Casimir bounds for Cu₄ as a triangle with a dangling site

All 4 sites are Cu²⁺ (s = 1/2). H = Σ J Sᵢ·Sⱼ over 4 bonds (model values, cm⁻¹):
J = 100 on 1–2, 1–3, 2–3
J = 20 on 3–4
Bound E₀, the lowest of its 16 energies, by splitting H into solvable pieces.

Bounds are rounded outwards (lower ones down, upper ones up). Gaps come from the printed bounds.

If H is a sum of pieces, E₀ is at least the sum of their lowest eigenvalues. S(A) sums the spins on the sites A, so S(A)² = Σ s(s+1) + 2Σ Sᵢ·Sⱼ. Two such spins of sizes a and b, coupled to c (written a ⊗ b → c), have S(A)·S(B) = [c(c+1) − a(a+1) − b(b+1)]/2. Images are under (1 2).

Minimizing each bond, E₀ ≥ −3×100×(1/2)×(1/2 + 1) − 20×(1/2)×(1/2 + 1) = −240. That would need S₃·S(1,2,4) = −3×0.75 = −2.25, below its minimum −1.25.

A star is a site with some of its neighbours. A linear program shares the couplings among stars:
  20 S₃·S(1,2,4) ≥ −20×(1/2)×(3/2 + 1) = −25
  50 S₁·S(2,3) ≥ −50×(1/2)×(1 + 1) = −50; likewise S₂·S(1,3)
  30 S₃·S(1,2) ≥ −30×(1/2)×(1 + 1) = −30
Pairs in several pieces get their full J: 2×50 = 100 on 1–2; 50 + 30 + 20 = 100 on 1–3 (and pairs equivalent by symmetry). So E₀ ≥ −25 − 2×50 − 30 = −155. No weights do better: ⟨Sᵢ·Sⱼ⟩ = −0.5 on 1–2, 1–3, 2–3; −0.25 on 3–4 obeys all such inequalities at this energy. But it makes S(1,2,3)² = 2.25 + 2×(−3×0.5) = −0.75, below its minimum 0.75.

Adding triangles:
  50 S(1,2,3)² ≥ 50×(1/2)×(3/2) = 37.5
  20 S₃·S₄ ≥ −20×(1/2)×(1/2 + 1) = −15
Subtract the squares' s(s+1) terms, 150×0.75 = 112.5. So E₀ ≥ 37.5 − 15 − 112.5 = −90.

Any state's mean energy bounds E₀ from above. A collinear state with 3 down frustrates 1–2 and gives −2×25 − 5 + 25 = −30. In a coupled state Sᵢ acts as gᵢS(A) (projection theorem), with g = 1 at first. Joining A to B adds the energy K times the product S(A)·S(B), where K = Σ J gᵢgⱼ over the bonds between them:
  S₁ with S₂, 1/2 ⊗ 1/2 → 0: product (0 − 0.75 − 0.75)/2 = −0.75, K = 100, energy −75.
  S₃ with S₄, 1/2 ⊗ 1/2 → 0: product (0 − 0.75 − 0.75)/2 = −0.75, K = 20, energy −15.
So E₀ ≤ −75 − 15 = −90, with S = 0.

method | certified E₀ | relative gap to −90.000
4 bonds | ≥ −240.000 | 167%
+ 6 stars | ≥ −155.000 | 72%
+ 1 triangle | ≥ −90.000 | 0
SDP, ⟨O†O⟩ ≥ 0 for O linear in the spins (4 moments, <0.1 s) | ≥ −127.501 | 42%
SDP, O quadratic (6 moments, <0.1 s) | ≥ −90.0001 | <0.001%
collinear | ≤ −30.000 | 67%
coupled | ≤ −90.000 | 0

The bounds meet: E₀ = −90 cm⁻¹ exactly, and the coupled state minimizes every piece of the last split at once.